The best shape of cluster for the t–J model on the square bilayer at n = 7/8

Spin-½ electrons move on an infinite two-dimensional lattice with sites A and B in each cell, and the operators c are projected so that no site is doubly occupied. Each cell's bonds, with the far end's cell offset in brackets, are of two types:
  α: A–A(1,0), B–B(1,0), A–A(0,1), B–B(0,1)
  β (between the layers): A–B
Each site has five bonds.

  H = Σ_bonds [−t T_ij + J(S_i·S_j − (1/4) n_i n_j)],

with T_ij = Σ_σ (c†_iσ c_jσ + h.c.), n_i = n_i↑ + n_i↓ and S_i the spin at i. Here t = 1 and J = 0.4. There are n = 7/8 electrons per site, or 7/4 per cell, and e is the ground-state energy per site.

Which of these clusters of five sites gives the highest lower bound on e? Sites are named by position, so B10 is site B of cell (1,0).
  (a) A00 B00 A01 A11 A12
  (b) A01 B01 A02 A10 A11
  (c) A01 B01 A10 A11 A12
  (d) A00 A01 B01 A02 A11
  (e) A00 A01 B01 A02 B11
  (f) A00 B00 A01 B10 A11
  (g) A00 B00 A01 A11 B11
  (h) A00 B00 A01 A10 A11
  (i) A00 B00 A01 B01 A10

Bounds are rounded outwards (lower ones down, upper ones up), and a tiny safety margin can shift even round values. Gaps come from the printed numbers.

Averaging a ground state over the lattice's symmetries keeps its energy and gives equivalent terms equal means. All sites are equivalent. So if a cluster operator h has the same total coefficient, for each type of term, as one cell of H − μ Σ n_i, then 2e − 1.75μ = ⟨h⟩, which is at least the lowest level λ of h over all sectors of particle number and Sᶻ. Each bound has its own best μ, and a cluster's means refer to a mixture of the lowest states of h with the right density. A cell has four α bonds and one β bond, so with the sites numbered as listed, equal weights are:
cluster | bonds | shape | weight of a bond (α, β) | of a site
(a) | α 13 34 45, β 12 | path | 4/3, 1 | 2/5
(b) | α 13 15 45, β 12 | tree | 4/3, 1 | 2/5
(c) | α 14 34 45, β 12 | tree | 4/3, 1 | 2/5
(d) | α 12 24 25, β 23 | star | 4/3, 1 | 2/5
(e) | α 12 24 35, β 23 | tree | 4/3, 1 | 2/5
(f) | α 13 24 35, β 12 | path | 4/3, 1 | 2/5
(g) | α 13 34, β 12 45 | path | 2, 1/2 | 2/5
(h) | α 13 14 35 45, β 12 | 4-ring, one dangling site | 1, 1 | 2/5
(i) | α 13 15 24, β 12 34 | 4-ring, one dangling site | 4/3, 1/2 | 2/5

Upper bounds come from trial states. Uncorrelated sites, filled at random, have energy −49/256. A Fermi sea with one fixed spin direction on each site in a doubled cell (a net spin of 0.18 per site, densities that differ by up to 0.26 on equivalent sites) gives e ≤ −0.5861. Separate strips holding 4/5 of the bonds, in matrix-product states of bond dimension 120, give e ≤ −0.7078. A gap is the distance from a lower bound to −0.7078, relative to the energy −49/256 + 0.7078 ≈ 0.5164 gained over the uncorrelated sites.

Each bound is at its best μ. N lists the particle numbers in one optimal mixture, with uncertified probabilities.
cluster | equal weights | optimized weights | gap | N | seconds
(a) | −1.2339 | −1.1787 | 91% | 4 (0.625), 5 (0.375) | <0.1
(b) | −1.1984 | −1.1055 | 77% | 4 (0.625), 5 (0.375) | <0.1
(c) | −1.2049 | −1.1164 | 79% | 4 (0.625), 5 (0.375) | <0.1
(d) | −1.1467 | −1.0483 | 66% | 4 (0.625), 5 (0.375) | <0.1
(e) | −1.2109 | −1.1066 | 77% | 4 (0.625), 5 (0.375) | <0.1
(f) | −1.2301 | −1.1849 | 92% | 4 (0.625), 5 (0.375) | 0.1
(g) | −1.3475 | −1.1816 | 92% | 4 (0.625), 5 (0.375) | <0.1
(h) | −1.0528 | −1.0246 | 61% | 4 (0.625), 5 (0.375) | 0.1
(i) | −1.1689 | −1.0908 | 74% | 4 (0.625), 5 (0.375) | 0.1

Cluster (h) is best either way. Reweighting helps (g) most, by 0.1659.

The weights of (f), at μ = 3.67, round to
  h = −1.03 T_13 − 2.97 T_35 − T_12 + 0.89 S_1·S_3 + 0.16 S_2·S_4 + 0.55 S_3·S_5 + 0.4 S_1·S_2 − 0.56 n_1 n_3 + 0.9 n_2 n_4 − 0.74 n_3 n_5 − 0.1 n_1 n_2 − 0.87 n_1 − 1.54 n_2 − 1.98 n_3 − 0.87 n_4 − 2.08 n_5.
With 0, 1, 2, … electrons the lowest levels are about 0.00, −5.13, −7.68, −8.61, −8.793, −8.791. The proved minimum gives e ≥ [−8.7932 + 3.67 × 1.75]/2 ≥ −1.1854. A separate certificate, not shown, has less rounded coefficients, and its own minimum over all particle numbers gives −1.1849.

The weights of (d), at μ = 3.37, round to
  h = −4(T_12 + T_24 + T_25)/3 − T_23 + 1.6(S_1·S_2 + S_2·S_4 + S_2·S_5)/3 + 0.4 S_2·S_3 − 0.4(n_1 n_2 + n_2 n_4 + n_2 n_5)/3 − 0.1 n_2 n_3 − 2.45(n_1 + n_4 + n_5)/3 − 3.74 n_2 − 0.55 n_3.
The levels are about 0.00, −5.18, −6.81, −7.41, −7.994, −7.994. The proved minimum gives e ≥ [−7.9941 + 3.37 × 1.75]/2 = −1.0483.

For (h), at μ = 2.74, h is the sum over rows of the coefficient times the average of the operators.
operators | equal share | mean at equal shares (uncertified) | optimized coefficient, rounded
T_ij on α bonds, total −4:
  T_13, T_14 | 1/2 | 0.31 | −2.22
  T_35, T_45 | 1/2 | 0.06 | −1.78
S_i·S_j on α bonds, total 1.6:
  S_1·S_3, S_1·S_4 | 1/2 | −0.22 | 1.05
  S_3·S_5, S_4·S_5 | 1/2 | −0.43 | 0.55
n_i n_j on α bonds, total −0.4:
  n_1 n_3, n_1 n_4 | 1/2 | 0.65 | −0.26
  n_3 n_5, n_4 n_5 | 1/2 | 0.87 | −0.14
n_i, total −5.48:
  n_1 | 1/5 | 0.74 | −1.85
  n_2 | 1/5 | 0.86 | −0.65
  n_3, n_4 | 2/5 | 0.91 | −1.94
  n_5 | 1/5 | 0.97 | −1.04
The terms that leave no choice add −T_12 + 0.4 S_1·S_2 − 0.1 n_1 n_2.
The levels are about 0.00, −3.50, −5.81, −6.66, −6.845, −6.844. The proved minimum gives e ≥ [−6.8454 + 2.74 × 1.75]/2 = −1.0252. A separate certificate with less rounded coefficients gives −1.0246. Equal weights let ⟨T_13⟩ exceed ⟨T_35⟩ by 0.25, and the optimum brings both to about 0.22.

The gap 0.3168 of (h) splits among the terms of H by the difference of their uncertified means:
term | coefficient per site | mean in the bound | in the best trial state | part of the gap
T_ij on α bonds | −2 | 0.2224 | 0.1294 | 0.186
T_ij on β bonds | −0.5 | 0.2446 | 0.1705 | 0.037
S_i·S_j on α bonds | 0.8 | −0.2507 | −0.1461 | 0.084
n_i n_j on α bonds | −0.2 | 0.7500 | 0.7598 | −0.002
S_i·S_j on β bonds | 0.2 | −0.3472 | −0.2837 | 0.013
n_i n_j on β bonds | −0.05 | 0.7500 | 0.7638 | −0.001

Two shapes can share H, each adding its own λ. Pairing (h) with (d) gives −1.0179 and with (i) −1.0191, and pairing it with (a), (b), (c), (e), (f) or (g) gains nothing at this precision.

Result: −1.0179 ≤ e ≤ −0.7078, a gap of 60%. The lower bound comes from pairing (h) with (d), by a separate certificate that is not shown. The best mean-field energy found, −0.5861, is too high by 0.1217 to 0.4318.

With J set to zero, the optimized bounds become (a) −0.6251, (b) −0.6251, (c) −0.6251, (d) −0.6251, (e) −0.6251, (f) −0.6251, (g) −0.6251, (h) −0.6251 and (i) −0.6251, so now (a), (b), (c), (d), (e), (f), (g), (h) and (i) tie for best.